Lehmann's bounds on two ¹Σ⁺ levels of He₂H³⁺ (line with spacings R and 2R, R = 1.25 bohr)

Two electrons move in the continuum around fixed nuclei: H, He(1) and He(2) lie on a line in that order, with spacings R and 2R, where R = 1.25. In atomic units Ĥ = h₁ + h₂ + 1/r₁₂, with h = −∇²/2 − 1/r_H − 2/r_He(1) − 2/r_He(2). Energies omit the nuclear repulsion, 2/1.25 + 4/2.5 + 2/3.75 ≈ 3.733. The point group is C∞v, of whose rotations about the z axis only multiples of 45° are used to sort the states. In the sector ¹Σ⁺ (totally symmetric), the levels are E₀ ≤ E₁ ≤ …, with each multiplet counted once. Enclose the lowest few together.

Energy bounds are rounded outwards (lower ones and ρ down, upper ones up), and certified gaps are rounded up. The height above E₀ and its percentage come from the printed bounds.

The states of h below −0.661 are counted by the eigenvalues above 1 of its Birman–Schwinger kernel. Expanding that in 1950 Sturmians, with a bound on the rest, shows that eigenvalue number 26 is at most 0.975, so there are only 25: 9×σ + 5×π + 2×δ + φ. Gaussian orbitals |i⟩ approximate those, and 5×σ + 2×π more allow for correlation. Bounds on their residuals prove h ≥ Σ eᵢ|i⟩⟨i| − 0.661(1 − P), where P projects on all 34. These are the main ones used below, with their radius about the centre of charge, their mean inverse distance from each kind of centre (which shows where they sit) and their e:

orbital | √⟨r²⟩ | ⟨1/r_H⟩ | ⟨1/r_He(1)⟩ | ⟨1/r_He(2)⟩ | e
1σ | 1.18 | 0.85 | 1.98 | 0.42 | −3.616
2σ | 1.86 | 0.30 | 0.46 | 1.95 | −3.072
3σ | 2.09 | 1.15 | 0.80 | 0.42 | −1.997
4σ | 2.3 | 0.46 | 0.74 | 0.52 | −1.545
5σ | 3.3 | 0.27 | 0.34 | 0.56 | −1.236

Without repulsion a configuration has its bare energy, the sum of its e. A state with an electron outside P is only known to lie above −3.616 − 0.661 = −4.277, a ceiling on every bound from these orbitals. Bazley's projection restores part of the repulsion: by Cauchy–Schwarz, 1/r₁₂ is at least the operator that is (Q r₁₂ Q)⁻¹ on a set Q of configurations and 0 elsewhere, so that replacement lowers every level.

Alone in Q, a configuration is lifted by 1/⟨r₁₂⟩, which is less than its true ⟨1/r₁₂⟩, while the others stay at their bare energies. The lowest few are:

sector | configuration | bare | ⟨r₁₂⟩ | bare + 1/⟨r₁₂⟩ | ⟨1/r₁₂⟩
¹Σ⁺ | (1σ)² | −3.616 − 3.616 = −7.232 | 1.118 | −6.34 | 1.24
¹Σ⁺ | 1σ 2σ | −3.616 − 3.072 = −6.688 | 2.523 | −6.29 | 0.483
¹Σ⁺ | (2σ)² | −3.072 − 3.072 = −6.144 | 1.198 | −5.31 | 1.21
¹Σ⁺ | 1σ 3σ | −3.616 − 1.997 = −5.613 | 1.623 | −5.00 | 0.844
¹Σ⁺ | 1σ 4σ | −3.616 − 1.545 = −5.161 | 2.292 | −4.72 | 0.649
¹Σ⁺ | 2σ 3σ | −3.072 − 1.997 = −5.069 | 3.165 | −4.75 | 0.438
¹Σ⁺ | 1σ 5σ | −3.616 − 1.236 = −4.852 | 3.684 | −4.58 | 0.337

That projection supplies a ρ ≤ Eₙ. Take the lowest n Ritz functions ψ of K correlated Gaussians, with upper bounds λ and residuals r = (Ĥ − λ)ψ. If their matrix of (Ĥ − x)(Ĥ − ρ) has k negative eigenvalues, then at least k levels lie between x and ρ, so Eₙ₋ₖ > x. That is Lehmann's bound. Even with half its kinetic energy, h is certified to stay above −6.3. So with T the electrons' kinetic energy and any s > 0, Ĥ + c ≥ (T + s)/2 for c = 12.6 + s/2. Dividing the product by Ĥ + c gives a weighted bound, in which (ρ + c)μ takes the place of ‖r‖² when x is near λ, for a certified μ ≥ 2⟨r|(T + s)⁻¹|r⟩. For comparison, "one by one" estimates the gap from applying that to single functions from the top down, each taking as its ρ the better of the result for the level above and Bazley's bound on it.

¹Σ⁺ has 14·15/2 (σ⊗σ) + 7·8/2 (π⊗π) + 2·3/2 (δ⊗δ) + 1·2/2 (φ⊗φ) = 137 configurations. With Q made from the lowest orbitals:

orbitals | size of Q | E₀ ≥ | E₁ ≥ | E₂ ≥
1 | 1 | −6.688 | −6.338 | −6.144
2 | 3 | −6.399 | −6.190 | −5.613
3 | 6 | −6.387 | −6.184 | −5.252
5 | 7 | −6.384 | −6.182 | −5.251
8 | 13 | −6.379 | −6.152 | −5.239
12 | 25 | −6.377 | −6.146 | −5.221
18 | 47 | −6.373 | −6.140 | −5.218
25 | 64 | −6.373 | −6.137 | −5.214
29 | 91 | −6.365 | −6.124 | −5.200
34 | 137 | −6.354 | −6.085 | −5.155

Take n = 2, ρ = −5.155, s = 2 and c = 13.6. In brackets is each Ritz value's gap to its weighted lower bound, with both rounded outwards:

K | λ₀ | λ₁ | seconds
8 | −6.273 (0.897) | −5.938 (1.096) | 0.1
16 | −6.315 (0.332) | −6.000 (0.370) | 0.2
32 | −6.333 (0.071) | −6.016 (0.095) | 0.5
64 | −6.337 (0.011) | −6.020 (0.015) | 1.5
128 | −6.33781 (0.00099) | −6.0206 (0.0014) | 5.1
256 | −6.337861 (0.000087) | −6.02067 (0.00016) | 22

At K = 256, the certified gaps compare with the estimates from the matrix's diagonal alone:

level | ‖r‖²/(ρ − λ) | unweighted gap | μ(ρ + c)/(ρ − λ) | weighted gap | one by one
E₀ | 0.179/1.182861 ≈ 0.15 | 0.16 | 1.20×10⁻⁵·8.445/1.182861 ≈ 8.6×10⁻⁵ | 0.000087 | 0.00029
E₁ | 0.147/0.86567 ≈ 0.17 | 0.17 | 1.49×10⁻⁵·8.445/0.86567 ≈ 0.00015 | 0.00016 | 0.00015

level | leading configurations (uncertified) | best enclosure | height above E₀
E₀ | 1σ 2σ 68%, (1σ)² 29% | [−6.337948, −6.337861] | —
E₁ | (1σ)² 66%, 1σ 2σ 29% | [−6.02083, −6.02067] | [0.317031, 0.317278] (±0.039%)